Quantum bond vibrations in a C₂₂H₁₆ skeleton with two five-membered rings, one six-membered ring and one eight-membered ring

In a Su–Schrieffer–Heeger model without Coulomb terms, 22 π electrons in all, each of spin ½, move on 22 carbon atoms, bonded along 1–2–3–4–5–6–7–8–9–10–11–4, 1–22–21–3, 5–20–19–18–17–6, 8–12–13–14–15–16–12. The one-electron matrix h has −t on each of the 25 bonds, and each t is the coordinate of its own untruncated oscillator, with the potential (t − 1)²/κ and the quantum ω. In units of an unstrained bond's hopping, κ = 0.5 and ω = 0.1. Enclose the ground energy E, counted from the free oscillators' zero-point energy.

Bounds are rounded outwards (lower ones down, upper ones up), and both terms of a bond's energy are rounded so as to lower it. The tables' gaps come from the printed numbers.

At t = 1, det(x + h) = (x − 1)(x² + x − 1)²(x¹⁷ − x¹⁶ − 21x¹⁵ + 19x¹⁴ + 180x¹³ − 144x¹² − 814x¹¹ + 560x¹⁰ + 2092x⁹ − 1198x⁸ − 3052x⁷ + 1406x⁶ + 2353x⁵ − 849x⁴ − 783x³ + 217x² + 56x − 4). The occupied Hückel levels are −2.426, −2.222, −2.046, −1.721, −1.552, −1.268, −1.000, −0.793, −0.618, −0.618, −0.480, which before rounding give −29.486. A Lewis structure that doubles 1–22, 3–21, 4–11, 6–7, 8–12, 9–10, 13–14, 15–16, 17–18, 19–20, at t = 1.5, gives E ≤ −10·2.5 = −25.

At any geometry the electrons' energy is at least −tr|X|, with X = h − μ, and tr|X| ≤ tr(A + XA⁻¹X)/2 for every matrix A > 0. That is quadratic in the t's, so H lies above a set of softened harmonic oscillators. For μ = 0 and a diagonal A, each atom adds −A/2. A bond gains −ct², with c the mean of 1/A on its two atoms, and its ground energy is −c/(1 − κc) + (ω/2)(√(1 − κc) − 1).
A = 2, as in McClelland's bound, gives E ≥ −22·1 − 25(0.6667 + 0.0067) = −38.835. Better, take A = 1.9 on the 16 atoms with two bonds and 2.3 on the six atoms with three bonds:
eleven bonds of type 2–2: c = 10/19, 1 − κc = 14/19, energy −0.7143 − 0.0071
ten bonds of type 2–3: c = 210/437, 1 − κc = 332/437, energy −0.6326 − 0.0065
four bonds of type 3–3: c = 10/23, 1 − κc = 18/23, energy −0.5556 − 0.0058
So E ≥ −(16·1.9 + 6·2.3)/2 − 11·0.7214 − 10·0.6391 − 4·0.5614 = −38.672.

From above, relaxing the bonds to t = 1 + κp, with p the bond order, moves the levels to −3.09, −2.86, −2.67, −2.26, −2.01, −1.64, −1.32, −1.01, −0.88, −0.85, −0.59, at an elastic cost of 4.440. From the unrounded levels, that determinant gives E ≤ −33.917, and mixing in states with one phonon and one electron–hole pair gives E ≤ −33.986 (50 ms). The unrounded levels' HOMO–LUMO gap goes from 0.420 to 0.530. The tables give upper minus lower bound relative to the upper bound's gain over Hückel, here 4.500. The choice A = |X|, with μ at the Fermi level, makes the inequality exact at one geometry. At the relaxed one its diagonal is 1.67, 1.62, 1.94, 1.95, 1.97, 2.04, 1.52, 2.01, 1.59, 1.73, 1.61, 1.93, 1.62, 1.66, 1.66, 1.62, 1.69, 1.76, 1.73, 1.73, 1.62, 1.67. The first two rows are worked above, and each later bound is a separate certificate with a full matrix A.
A | E ≥ | gap
a number | −38.835 | 108%
by number of bonds | −38.672 | 104%
|X| with every t ≈ 1.29 | −34.424 | 9.7%
|X| at the relaxed geometry | −34.301 | 7.0%
optimized (50 ms) | −34.272 | 6.4%

At the relaxed geometry the comparison potential touches the true one and is convex, so for classical nuclei that geometry is the global minimum (to 10⁻⁶ in energy). The optimized A leaves frequencies of 0.54 to 0.88 times ω. Against the determinant it loses 0.355, 5.7% of that in the potential's minimum and 94.3% in zero-point energy, while the phonon admixture gains 0.069. Uncertified:
bonds | Hückel p | relaxed t | mean t in the lower bound
1–2, 21–22 | 0.72 | 1.37 | 1.37
1–22 | 0.58 | 1.27 | 1.27
2–3, 3–21 | 0.53 | 1.26 | 1.25
3–4 | 0.52 | 1.27 | 1.27
4–5 | 0.46 | 1.22 | 1.21
4–11 | 0.53 | 1.26 | 1.27
5–6 | 0.48 | 1.24 | 1.24
5–20 | 0.60 | 1.30 | 1.31
6–7, 8–9, 12–13, 12–16 | 0.56 | 1.28 | 1.27
6–17 | 0.56 | 1.27 | 1.28
7–8 | 0.54 | 1.28 | 1.28
8–12 | 0.46 | 1.22 | 1.23
9–10 | 0.62 | 1.30 | 1.31
10–11 | 0.66 | 1.34 | 1.32
13–14, 15–16 | 0.70 | 1.35 | 1.35
14–15 | 0.60 | 1.29 | 1.28
17–18 | 0.70 | 1.36 | 1.35
18–19 | 0.61 | 1.30 | 1.30
19–20 | 0.68 | 1.34 | 1.34

one change | range of relaxed t | E ≥, relaxed A | E ≥, optimized A | E ≤ | gap
ω = 0.03 | as above | −34.033 | −34.029 | −33.939 | 2.0%
ω = 0.3 | as above | −35.068 | −34.893 | −34.099 | 17%
ω = 0.5 | as above | −35.835 | −35.453 | −34.192 | 27%
ω = 1 | as above | −37.753 | −36.708 | −34.372 | 48%
κ = 0.1 | 1.05 to 1.07 | −30.452 | −30.450 | −30.388 | 6.9%
κ = 0.2 | 1.09 to 1.15 | −31.415 | −31.410 | −31.288 | 6.8%
κ = 0.3 | 1.14 to 1.22 | −32.376 | −32.366 | −32.188 | 6.6%
κ = 1.2 | 1.46 to 1.98 | unstable | −40.985 | −40.285 | 6.5%
κ = 1.5 | 1.52 to 2.28 | unstable | −43.932 | −43.007 | 6.8%